Anharmonic zero-point energy of difluorodisulfane

In dimensionless normal coordinates q ∈ ℝ⁶, without rotational and Coriolis terms, model difluorodisulfane (SMILES FSSF), with the dihedral F–S–S–F near 90° by H = Σωᵢ(pᵢ² + qᵢ²)/2 + V₃ + V₄ + 0.06Σqᵢ⁶, with pᵢ = −i∂ᵢ. In cm⁻¹, ω₁ = 702 (S–F stretch), ω₂ = 663 (S–F stretch), ω₃ = 609 (S–S stretch), ω₄ = 317 (bend or torsion), ω₅ = 290 (bend or torsion) and ω₆ = 183 (bend or torsion), and

V₃ = −31q₁³ − 95q₁q₂² + 22q₁q₃² + 8.5q₁q₃q₆ + 7.6(q₁q₅² + q₄²q₆) + 17q₁q₅q₆ + 20q₁q₆² − 13q₂q₃q₄ − 11q₂q₄q₅ − 15q₂q₄q₆ − 33q₃³ − 7.3q₄²q₅ + 5.1q₅²q₆,
V₄ = 1.9q₁⁴ + 12q₁²q₂² − 0.24q₁²q₃² − 2.5q₁²q₄² − 2.7q₁²q₅² − 4.1q₁²q₆² + 8.3q₁q₂q₄q₆ + 2.1q₂⁴ − 0.65q₂²q₃² − 1.1(q₂²q₄² + q₃²q₄²) − 2.1q₂²q₅² − 4.4q₂²q₆² + 2.5q₃⁴ − 1.7q₃²q₅² − 0.029q₄⁴ − 0.7q₄²q₅² + 0.11q₄²q₆² − 0.23q₅²q₆² − 0.21q₆⁴.

These are the leading terms, rounded, of a fit to B3LYP/def2-TZVPP gradients, and the sextic wall is added by hand. Bound the lowest eigenvalue E. All claims are about this model, not about experiment.

Bounds, including any figure marked "at least", are rounded outwards (lower ones down, upper ones up), and the threshold for t is rounded up. Widths and percentages come from the printed numbers.

The wall is needed. Without it, the potential along q = t(0, 0, 0, 1, 0, 0) is 158.5t² − 0.029t⁴, negative beyond t = 74.0, so a wave packet moved out there has arbitrarily low energy.

The harmonic ground state has energy 1382, plus ¾(1.9 + 2.1 + 2.5 − 0.029 − 0.21) + ¼(12 − 0.24 − 2.5 − 2.7 − 4.1 − 0.65 − 2.2 − 2.1 − 4.4 − 1.7 − 0.7 + 0.11 − 0.23) = 2.34325 from V₄ and 0.675 from the wall. So E ≤ 1385.01825. At second order, V₃'s mean slopes lower this by 69.2²/1404 + 49.5²/1218 + 3.65²/580 + 6.35²/366 = 5.556, and its three-quantum states by 2.197 (1.113 from q₁q₂²). The result, 1377.265, is no bound.

For polynomials Wᵢ(q), ‖(∂ᵢ + Wᵢ)ψ‖² ≥ 0 says that pᵢ² ≥ ∂ᵢWᵢ − Wᵢ². So E ≥ L if the potential plus Σωᵢ(∂ᵢWᵢ − Wᵢ²)/2 − L is a sum of squares. A semidefinite program finds W and Gram matrices of sizes 50 and 34, which are then made exact and checked. The slack is the distance from L to the best upper bound, 1377.417, relative to the 7.60 by which the harmonic state lies above that.

terms in Wᵢ | coefficients | L | slack | time
linear | 24 | 925.5 | 5950% | 1.2 s
linear, and qᵢ², qᵢ³ | 34 | 1275.6 | 1340% | 900 ms
any quadratic (without qᵢ³) | 92 | 1260.7 | 1540% | 1.3 s
cubic in qᵢ and one other mode | 132 | 1360.0 | 229% | 1.3 s
any cubic | 268 | 1376.51 | 12% | 3.3 s

Ritz's method gives E ≤ 1379.51 with up to 2 quanta (28 states), 1377.426 with up to 4 quanta (210 states) and 1377.417 with up to 6 quanta (924 states). Up to 10 quanta change none of these digits.

The last certificate's largest terms are

W₁ ≈ 0.998q₁ − 0.071 − 0.044q₂² − 0.044q₁²
W₂ ≈ q₂ − 0.095q₁q₂ − 0.012q₄q₆ − 0.009q₄q₅
W₃ ≈ 1.001q₃ − 0.054q₃² − 0.053 + 0.022q₁q₃
W₄ ≈ 0.997q₄ + 0.019q₄q₆ − 0.016q₄q₅ − 0.013q₂q₆
W₅ ≈ 0.997q₅ + 0.013q₅q₆ + 0.013q₁q₆ + 0.012q₁q₅
W₆ ≈ 0.988q₆ + 0.043q₁q₆ + 0.03 − 0.016q₂q₄

To first order, −95q₁q₂² calls for 2·(−95)/2028 = −0.094 as the coefficient of q₁q₂ in W₂; the optimum has −0.095. The dual program is a relaxation: it minimizes the energy over moments of q that obey just these inequalities. The next table gives the fall in L when one Wᵢ alone is kept linear, and uncertified moments for linear W / cubic W / the best Ritz state.

mode | loss | ⟨q⟩ | ⟨q²⟩ | ⟨q⁴⟩
1 (702) | 40 | 0.042 / 0.098 / 0.097 | 0.847 / 0.516 / 0.515 | 25.81 / 0.72 / 0.80
2 (663) | 16 | 0 | 0.740 / 0.506 / 0.505 | 26.06 / 0.68 / 0.76
3 (609) | 41 | 0.046 / 0.081 / 0.080 | 0.659 / 0.510 / 0.509 | 15.55 / 0.76 / 0.79
4 (317) | 0.19 | 0 | 0.839 / 0.505 / 0.504 | 26.33 / 0.77 / 0.76
5 (290) | 0.11 | 0.034 / 0.013 / 0.013 | 0.908 / 0.506 / 0.505 | 25.12 / 0.77 / 0.76
6 (183) | 0.35 | −0.045 / −0.037 / −0.036 | 1.127 / 0.511 / 0.510 | 40.28 / 0.79 / 0.78

Of the first row's slack, the second row (one-mode terms) removes 77%, and the fourth (those and pairs of modes) 96%. For this model of difluorodisulfane, 1376.51 ≤ E ≤ 1377.417, a width of 0.066% of E. The harmonic value 1382 is too high by at least 4.5, and the second-order one is not excluded. With the wall raised from 0.06, the same methods give [1377.6, 1378.9] (width 1.3) at 0.18 and [1380.7, 1383.6] (width 2.9) at 0.6.

Gaps and ratios use the printed bounds unless stated. Intermediate decimals and uncertified values are each rounded from full precision, but the second-order result uses the printed terms. The final lower bound is the row 'any cubic', and needs its whole certificate, not just the terms printed.